The saturation field of the spin-½ Heisenberg J₂–J₃ chain

Each site n ∈ ℤ has a spin Sₙ of length ½ (ħ = 1), and

H = H₀ − h Sᶻ_total, with H₀ = Σₙ [Sₙ·Sₙ₊₂ − 0.5 Sₙ·Sₙ₊₃].

Bracket h_sat, the least h at which the polarized state is a ground state.

Bounds are rounded outwards (lower ones down, upper ones up), sometimes with a tiny safety margin, but values after ≈ are rounded to the nearest. Excesses come from the printed numbers.

The polarized state has ⟨H₀⟩ = 1/4 − 0.5 × 1/4 = 0.125 per site. A magnon (one spin lowered by a step) of momentum k costs h + T(k), with T(k) = −0.5 + cos 2k − 0.5 cos 3k.

With u = cos k, h + T = h − 2u³ + 2u² + 1.5u − 1.5. This is h at k = 0 and h + 1 at k = π. Over all k, the largest root in h occurs at k ≈ 0.586π. Below it a magnon lowers the energy, so h_sat ≥ h₁ = (46 + 13√13)/54 ≈ 1.71985.

For each spin let ν = ½ − Sᶻ and β = S⁺. Then, summing the quadratic form over sites, H = const + β†(h + T)β + V, with

V = Σₙ [νₙνₙ₊₂ − 0.5 νₙνₙ₊₃].

Magnons attract through νₙνₙ₊₃, so h₁ might not suffice.

From above, H is the sum of the translates of

K = (1/2) (S₁·S₃ + S₂·S₄) − (1/2) S₁·S₄ − h[(1/4) (Sᶻ₁ + Sᶻ₂ + Sᶻ₃ + Sᶻ₄)],

whose polarized state lies below all its states with 1, 2, 3 and 4 magnons beyond h ≈ 2.00000, 1.823, 0.667 and 0.000, so h_sat ≤ 2.00001. Longer runs of sites, and added terms that cancel between translates, give these upper bounds:

cluster | equal shares | best terms added | excess over 1.71985 | time
S₁…S₄ | 2.00001 | 1.759 | 2.3% | 0.03 s
S₁…S₅ | 2.356 | 1.71986 | 0.00058% | 0.04 s

So 1.71985 ≤ h_sat ≤ 1.71986, which is within 0.00001 of h₁. The upper bound comes from the row S₁…S₅, by a separate certificate that is not printed.

With coupling g on Sₙ·Sₙ₊₃:

g | h₁ | reached at | best upper bound on S₁…S₆
−0.25 | 49/27 ≈ 1.8148 | cos k = −1/6 | 1.8431
−0.75 | 1.6670 | k ≈ 0.605π | 1.6671
−1 | (25 + 20√10)/54 ≈ 1.6342 | k ≈ 0.617π | 1.6342
−1.5 | (−8 + 85√85)/486 ≈ 1.5960 | k ≈ 0.631π | 1.5961
−2 | 1.5747 | k ≈ 0.639π | 1.5747